Certifying the spin gap of a C₁₂H₁₂ non-Kekulé diradical with one pentagon in the Hubbard model

The molecule is C₁₂H₁₂, with the SMILES [CH2]C=CC1=CC(=C)C(C([CH2])=C)=C1. Its 12 carbons, numbered in that order, have one π orbital each, and the 12 bonds are 1–2–…–7, 8–9–10, 4–12, 6–8, 8–12 and 9–11. The Hamiltonian is H = −t Σ hᵢⱼ + U Σ nᵢ↑nᵢ↓, where hᵢⱼ = Σσ (c†ᵢσ cⱼσ + h.c.) hops along a bond. Here t = 1 and U = 4, so energies are in units of t.

For 12 π electrons in this finite lattice model, E(S) is the lowest energy with total spin S. Which spin lies lowest, and by how much?

Bounds are rounded outwards (lower ones down, upper ones up). Gaps and ratios come from the rounded numbers.

The Hückel levels are −2.353, −1.744, −1.414, −1, −0.567, 0 (twice), 0.339, 1.184, 1.414, 2 and 2.141, so 12 free electrons leave an open shell, with two in the two orbitals at 0. That level is spanned by |1⟩ − |3⟩ + |5⟩ − |7⟩ and |10⟩ − |11⟩, which share no atom. The odd ring on atoms 4, 5, 6, 8 and 12 puts the graph outside Lieb's theorem. The table has the first four of the seven possible spins.

S | multiplets | free electrons | E(S) ≤ (Lanczos vector)
0 | 226,512 | −14.16 | −6.4883
1 | 382,239 | −14.16 | −6.4809
2 | 196,625 | −13.25 | −6.1701
3 | 44,044 | −11.07 | −5.0939

The trial states suggest Δ = E(1) − E(0) ≈ 0.0074, but a positive lower bound on Δ needs a lower bound on E(1) above −6.4883. We minimize ⟨H⟩ over moments for which ⟨A†B⟩ is a positive semidefinite matrix, and verify the dual solution in interval arithmetic. The sector enters as ⟨A†Z⟩ = 0 for Z = Σnᵢ − 12 and the total Sᶻ − S and S⁺, which annihilate a multiplet's top state. Moments are averaged over the symmetry (10↔11). Rung 0 draws A and B from 1, cᵢσ, nᵢ, nᵢ↑nᵢ↓, cᵢ↑cᵢ↓ and the spins Sᵢ, and each later rung adds a family, all together with adjoints, spin-rotated images and i ↔ j.

rung | added | moments | seconds | E(0) ≥ | E(1) ≥ | Δ ≥ | Δ ≤
0 | – | 413 and 758 | 0.8 | −14.1103 | −14.1057 | −7.6174 | 7.6294
1 | nᵢ↓cᵢ↑ on the 12 atoms | 580 and 1092 | 1.2 | −7.7956 | −7.5577 | −1.0694 | 1.3147
2 | Sᶻᵢcⱼ↑ + S⁻ᵢcⱼ↓ on the 12 bonds | 1189 and 2353 | 8.5 | −7.0327 | −6.9289 | −0.4406 | 0.5518
3 | c†ᵢσ cⱼσ′ and cᵢσ cⱼσ′ on the 12 bonds | 1836 and 4078 | 32 | −6.9478 | −6.8798 | −0.3915 | 0.4669

No rung proves Δ > 0: the last leaves 0.3989 between the bounds on E(1), which is 54 times the expected gap. The differences of each rung's two lower bounds, 0.2379, 0.1038 and 0.0680 from rung 1 on, are only estimates. At rung 1, a rotation-invariant mixture with only ⟨S²⟩ ≥ 2 has 580 moments and gives E(1) ≥ −7.7956, a loss of 0.2379. Keeping Sᶻ = 1 but dropping the condition on S⁺ gives −7.5577, with no loss at these digits.

Some uncertified moments at rung 3, beside the symmetry-averaged trial states', are:

moment | S = 0, optimum | S = 0, trial | S = 1, optimum | S = 1, trial
⟨Sᶻ₁⟩ | 0.000 | 0.000 | 0.139 | 0.155
⟨Sᶻ₂⟩ | 0.000 | 0.000 | −0.039 | −0.074
⟨Sᶻ₃⟩ | 0.000 | 0.000 | 0.118 | 0.165
⟨Sᶻ₄⟩ | 0.000 | 0.000 | −0.024 | −0.076
⟨Sᶻ₅⟩ | 0.000 | 0.000 | 0.165 | 0.234
⟨Sᶻ₆⟩ | 0.000 | 0.000 | −0.046 | −0.091
⟨Sᶻ₇⟩ | 0.000 | 0.000 | 0.179 | 0.195
⟨Sᶻ₈⟩ | 0.000 | 0.000 | 0.052 | 0.041
⟨h₁₂⟩ | 1.156 | 1.204 | 1.142 | 1.216
⟨h₂₃⟩ | 0.937 | 0.847 | 0.948 | 0.832
⟨h₃₄⟩ | 0.951 | 0.947 | 0.936 | 0.984
⟨h₄₅⟩ | 0.925 | 0.941 | 0.901 | 0.914
⟨h₄,₁₂⟩ | 0.817 | 0.677 | 0.842 | 0.640
⟨h₅₆⟩ | 0.875 | 0.757 | 0.882 | 0.786
⟨h₆₇⟩ | 1.091 | 1.208 | 1.056 | 1.167
⟨h₆₈⟩ | 0.697 | 0.543 | 0.723 | 0.583
electrons per orbital at −1.000 | 1.697 | 1.661 | 1.688 | 1.649
electrons per orbital at −0.567 | 1.566 | 1.591 | 1.503 | 1.587
electrons per orbital at 0.000 | 0.994 | 1.000 | 0.995 | 1.001
electrons per orbital at 0.339 | 0.495 | 0.474 | 0.558 | 0.481

For other values of U the first rungs give these lower bounds on Δ.

U | E(0) ≤ | E(1) ≤ | difference | rung 1 | rung 2
1 | −11.567 | −11.563 | 0.004 | −0.210 | −0.092
2 | −9.447 | −9.438 | 0.009 | −0.586 | −0.242
8 | −3.712 | −3.710 | 0.002 | −1.109 | −0.419
16 | −1.933 | −1.932 | 0.001 | −0.739 | −0.243